Density-matrix bounds for HBeGeH₃ as the orbital space grows

The model geometry is C3v, with these bond lengths in Å: Be–Ge 2.21; Be–H1 1.35; Ge–H2, Ge–H3, Ge–H4 1.54. Angles: Ge–Be–H1 180°, H2–Ge–Be 113°. H(M) is the Coulomb Hamiltonian of 10 electrons in the 5 highest filled orbitals of restricted Hartree–Fock/def2-SVP and the first M − 5 of their MP2 natural virtual orbitals, with 15 inner orbitals (11 a′, 4 a″) kept full. This finite model is defined by its integrals in double precision, and its lower bounds say nothing about the continuum.

Orbitals (Cs labels; main atomic weights):
1 (a′): σ(Be–Ge, Ge–H); Ge 4s 56%, H2/H3/H4 1s 38%
2 (a′): σ(Be–H1); H1 1s 60%, Be 2s 31%
3 (a′): σ(Ge–H3); Ge 4p 42%, H3 1s 38%
4 (a″): σ(Ge–H2, Ge–H4); H2/H4 1s 57%, Ge 4p 42%
5 (a′): σ(Be–Ge); Ge 4p 56%, Be 2p 11%, H1 1s 10%
6 (a′): σ*(Ge–H3); Ge 4p 50%, H3 1s 24%
7 (a″): σ*(Ge–H2, Ge–H4); Ge 4p 50%, H2/H4 1s 36%
8 (a′): σ*(Be–Ge, Ge–H); H2/H3/H4 1s 43%, Ge 4s 38%
9 (a′): σ*(Be–Ge); Be 2s 38%, Ge 4p 33%
10 (a′): σ*(Be–H1); Be 2p 43%, H1 1s 14%, non-valence 32%

E(M) is its lowest singlet eigenvalue, in millihartree (mEh) from the Hartree–Fock determinant Φ, at −2092.0273 hartree. How tight are the lower bounds at M = 7, 8, 9 and 10, and does a bound for one space hold in the next?

Energy bounds are rounded outwards (lower ones down, upper ones up), and the tabulated MP2, CCSD and CCSD(T) energies towards E. The gaps and percentages that follow come from the printed numbers.

⟨H⟩ is linear in the one- and two-electron density matrices (the moments), so its minimum under conditions that every state obeys is a lower bound, here certified in interval arithmetic. The minimizing moments are called the optimum. With annihilators a, occupations n = a†a and their total N, ⟨B†B⟩ ≥ 0 for any linear combination B of monomials aa (D), a†a† (Q) or a†a (G). For aaa (T1) or a†aa (T2), the three-electron terms cancel in ⟨B†B + BB†⟩ ≥ 0. The moments are spin-invariant, and obey the sum rules ⟨X(N − 10)⟩ = ⟨XS_z⟩ = 0 for X = 1 or a†a.

The MP2 occupations of orbitals 6 to 10 are 0.016, 0.016, 0.014, 0.012, 0.0084. Full CI gives the trial states Ψ, which are numerically exact.
M | determinants | totally symmetric singlet functions | distinct moments | E ≤
7 | C(7,5)² = 441 | 106 | 365 | −16.6073
8 | C(8,5)² = 3,136 | 616 | 616 | −35.3783
9 | C(9,5)² = 15,876 | 2,744 | 990 | −44.41
10 | C(10,5)² = 63,504 | 9,996 | 1,526 | −56.31

Lower bounds, each with its gap over the correlation energy −E(M) and its seconds (– was not run):
M | DQ | DQG | DQG+T1 | DQG+T1+T2
7 | −25.37 (53%, 0.05) | −17.309 (4.2%, 0.1) | −16.941 (2.0%, 0.2) | −16.6104 (0.019%, 1.6)
8 | −71.4 (102%, 0.1) | −41.03 (16%, 0.3) | −36.956 (4.5%, 0.5) | −35.4170 (0.11%, 4.3)
9 | −143.1 (222%, 0.4) | −60.75 (37%, 0.6) | −48.80 (9.9%, 1.4) | –
10 | −301 (435%, 1.1) | −77.6 (38%, 1.7) | −62.06 (10%, 3.6) | –

At M = 7 (moments are uncertified), the DQG optimum violates T1, for example on orbitals 3 [σ(Ge–H3)], 4 [σ(Ge–H2, Ge–H4)], 5 [σ(Be–Ge)], 6 [σ*(Ge–H3)] and 7 [σ*(Ge–H2, Ge–H4)]. Take B₁ = a₅↑a₄↓a₄↑, B₂ = a₅↑a₃↓a₃↑, B₃ = a₆↓a₆↑a₅↑ and B₄ = a₇↓a₇↑a₅↑ (braces are anticommutators).
rounded mean of | Ψ | DQG
{B₁†, B₁} = n₄↑n₄↓n₅↑ + (1−n₄↑)(1−n₄↓)(1−n₅↑) = 1 − n₄↑ − n₄↓ − n₅↑ + n₄↑n₄↓ + n₄↑n₅↑ + n₄↓n₅↑ | 0.989758 | 0.989904
{B₂†, B₂} = n₃↑n₃↓n₅↑ + (1−n₃↑)(1−n₃↓)(1−n₅↑) | 0.989758 | 0.989904
{B₃†, B₃} = n₅↑n₆↑n₆↓ + (1−n₅↑)(1−n₆↑)(1−n₆↓) | 0.006373 | 0.006133
{B₄†, B₄} = n₅↑n₇↑n₇↓ + (1−n₅↑)(1−n₇↑)(1−n₇↓) | 0.006373 | 0.006133
{B₁†, B₂} = [n₅↑ + (1−n₅↑)]a†₄↑a†₄↓a₃↓a₃↑ = a†₄↑a†₄↓a₃↓a₃↑ | 0.002097 | 0.001660
{B₁†, B₃} = [n₅↑ + (1−n₅↑)]a†₄↑a†₄↓a₆↓a₆↑ = a†₄↑a†₄↓a₆↓a₆↑ | −0.018407 | −0.013451
{B₁†, B₄} = [n₅↑ + (1−n₅↑)]a†₄↑a†₄↓a₇↓a₇↑ = a†₄↑a†₄↓a₇↓a₇↑ | −0.056915 | −0.061789
{B₂†, B₃} = [n₅↑ + (1−n₅↑)]a†₃↑a†₃↓a₆↓a₆↑ = a†₃↑a†₃↓a₆↓a₆↑ | −0.056915 | −0.061789
{B₂†, B₄} = [n₅↑ + (1−n₅↑)]a†₃↑a†₃↓a₇↓a₇↑ = a†₃↑a†₃↓a₇↓a₇↑ | −0.018407 | −0.013451
{B₃†, B₄} = [n₅↑ + (1−n₅↑)]a†₆↑a†₆↓a₇↓a₇↑ = a†₆↑a†₆↓a₇↓a₇↑ | 0.003702 | 0.003797
For B = B₁ − B₂ − 20B₃ + 20B₄, the last column gives ⟨B†B + BB†⟩ = 0.989904 + 0.989904 + 400×0.006133 + 400×0.006133 − 2×0.001660 + 40×0.013451 − 40×0.061789 − 40×0.061789 + 40×0.013451 − 800×0.003797 = −0.021752, against 1.031482 in Ψ. Alone, this 4×4 block gains next to nothing.

At M = 7, the DQG optimum violates T2, for example on orbitals 3 [σ(Ge–H3)], 4 [σ(Ge–H2, Ge–H4)] and 5 [σ(Be–Ge)]. Take B₁ = a†₃↓a₅↑a₄↑, B₂ = a†₄↓a₅↑a₃↑ and B₃ = a†₅↓a₄↑a₃↑.
rounded mean of | Ψ | DQG
{B₁†, B₁} = (1−n₃↓)n₄↑n₅↑ + n₃↓(1−n₄↑)(1−n₅↑) = n₃↓ − n₃↓n₄↑ − n₃↓n₅↑ + n₄↑n₅↑ | 0.00375 | 0.00416
{B₂†, B₂} = n₃↑(1−n₄↓)n₅↑ + (1−n₃↑)n₄↓(1−n₅↑) | 0.00375 | 0.00416
{B₃†, B₃} = n₃↑n₄↑(1−n₅↓) + (1−n₃↑)(1−n₄↑)n₅↓ | 0.00328 | 0.00313
{B₁†, B₂} = −[n₅↑ + (1−n₅↑)]a†₄↑a†₄↓a₃↓a₃↑ = −a†₄↑a†₄↓a₃↓a₃↑ | −0.00210 | −0.00166
{B₁†, B₃} = [n₄↑ + (1−n₄↑)]a†₅↑a†₅↓a₃↓a₃↑ = a†₅↑a†₅↓a₃↓a₃↑ | 0.00286 | 0.00332
{B₂†, B₃} = −[n₃↑ + (1−n₃↑)]a†₅↑a†₅↓a₄↓a₄↑ = −a†₅↑a†₅↓a₄↓a₄↑ | −0.00286 | −0.00332
For B = B₁ − B₂ − 2B₃, the last column gives ⟨B†B + BB†⟩ = 0.00416 + 0.00416 + 4×0.00313 + 2×0.00166 − 4×0.00332 − 4×0.00332 = −0.00240, against 0.00194 in Ψ. Alone, this 3×3 block gives E ≥ −17.287, closing 3.1% of the gap.

At M = 8, the DQG optimum violates T1, for example on orbitals 1 [σ(Be–Ge, Ge–H)], 5 [σ(Be–Ge)], 6 [σ*(Ge–H3)] and 7 [σ*(Ge–H2, Ge–H4)]. Take B₁ = a₇↑a₆↑a₁↑ and B₂ = a₇↑a₆↑a₅↑.
rounded mean of | Ψ | DQG
{B₁†, B₁} = n₁↑n₆↑n₇↑ + (1−n₁↑)(1−n₆↑)(1−n₇↑) = 1 − n₁↑ − n₆↑ − n₇↑ + n₁↑n₆↑ + n₁↑n₇↑ + n₆↑n₇↑ | 0.0019 | 0.0047
{B₂†, B₂} = n₅↑n₆↑n₇↑ + (1−n₅↑)(1−n₆↑)(1−n₇↑) | 0.0008 | 0.0003
{B₁†, B₂} = [n₆↑n₇↑ − (1−n₆↑)(1−n₇↑)]a†₁↑a₅↑ = −(1 − n₆↑ − n₇↑)a†₁↑a₅↑ | 0.0011 | 0.0024
In the last column the cross term's size exceeds the Cauchy–Schwarz limit √(0.0047×0.0003) = 0.0012. For B = B₁ − 2B₂, ⟨B†B + BB†⟩ = 0.0047 + 4×0.0003 − 4×0.0024 = −0.0037, against 0.0007 in Ψ. Alone, this 2×2 block gains next to nothing.

At M = 8, the DQG optimum violates T2, for example on orbitals 1 [σ(Be–Ge, Ge–H)], 4 [σ(Ge–H2, Ge–H4)], 6 [σ*(Ge–H3)], 7 [σ*(Ge–H2, Ge–H4)] and 8 [σ*(Be–Ge, Ge–H)]. Take B₁ = a†₁↓a₈↑a₇↑, B₂ = a†₆↓a₈↑a₄↑ and B₃ = a†₈↓a₈↑a₄↑.
rounded mean of | Ψ | DQG
{B₁†, B₁} = (1−n₁↓)n₇↑n₈↑ + n₁↓(1−n₇↑)(1−n₈↑) = n₁↓ − n₁↓n₇↑ − n₁↓n₈↑ + n₇↑n₈↑ | 0.9776 | 0.9799
{B₂†, B₂} = n₄↑(1−n₆↓)n₈↑ + (1−n₄↑)n₆↓(1−n₈↑) | 0.0053 | 0.0032
{B₃†, B₃} = n₄↑n₈↑(1−n₈↓) + (1−n₄↑)(1−n₈↑)n₈↓ | 0.0051 | 0.0018
{B₁†, B₂} = −[n₈↑ + (1−n₈↑)]a†₆↓a†₇↑a₄↑a₁↓ = −a†₆↓a†₇↑a₄↑a₁↓ | 0.0050 | −0.0083
{B₁†, B₃} = [n₈↑ + (1−n₈↑)]a†₇↑a†₈↓a₄↑a₁↓ = a†₇↑a†₈↓a₄↑a₁↓ | −0.0213 | −0.0291
{B₂†, B₃} = −[n₄↑n₈↑ − (1−n₄↑)(1−n₈↑)]a†₈↓a₆↓ = (1 − n₄↑ − n₈↑)a†₈↓a₆↓ | −0.0022 | −0.0023
For B = B₁ + 12B₂ + 18B₃, the last column gives ⟨B†B + BB†⟩ = 0.9799 + 144×0.0032 + 324×0.0018 − 24×0.0083 − 36×0.0291 − 432×0.0023 = −0.2165, against 1.7960 in Ψ. Alone, this 3×3 block gives E ≥ −41.01, closing 0.4% of the gap.

The best bounds enclose the fall in E at each step. The last two columns name the first trial state that lies below the smaller space's lower bound.
step | at least | at most | undercuts DQG | undercuts DQ
7 → 8 | −16.6104 − (−35.3783) = 18.7679 | −16.6073 − (−35.4170) = 18.8097 | M = 8 | M = 8
8 → 9 | −35.4170 − (−44.41) = 8.993 | −35.3783 − (−48.80) = 13.4217 | M = 9 | none here
9 → 10 | −48.80 − (−56.31) = 7.51 | −44.41 − (−62.06) = 17.65 | none here | none here
So a bound does not carry over: the best one for M = 7, 8 or 9 is provably false in the next space.

Floating-point approximations, and the side of E(M) on which the bounds put them:
M | MP2 | CCSD | CCSD(T)
7 | −12.1 above | −16.5883 above | −16.6015 above
8 | −24.0 above | −35.242 above | −35.332 above
9 | −30.6 above | −43.90 above | −44.25 above
10 | −39.1 above | −55.63 above | −56.10 above
With all 41 virtual orbitals, MP2 gives −135.0.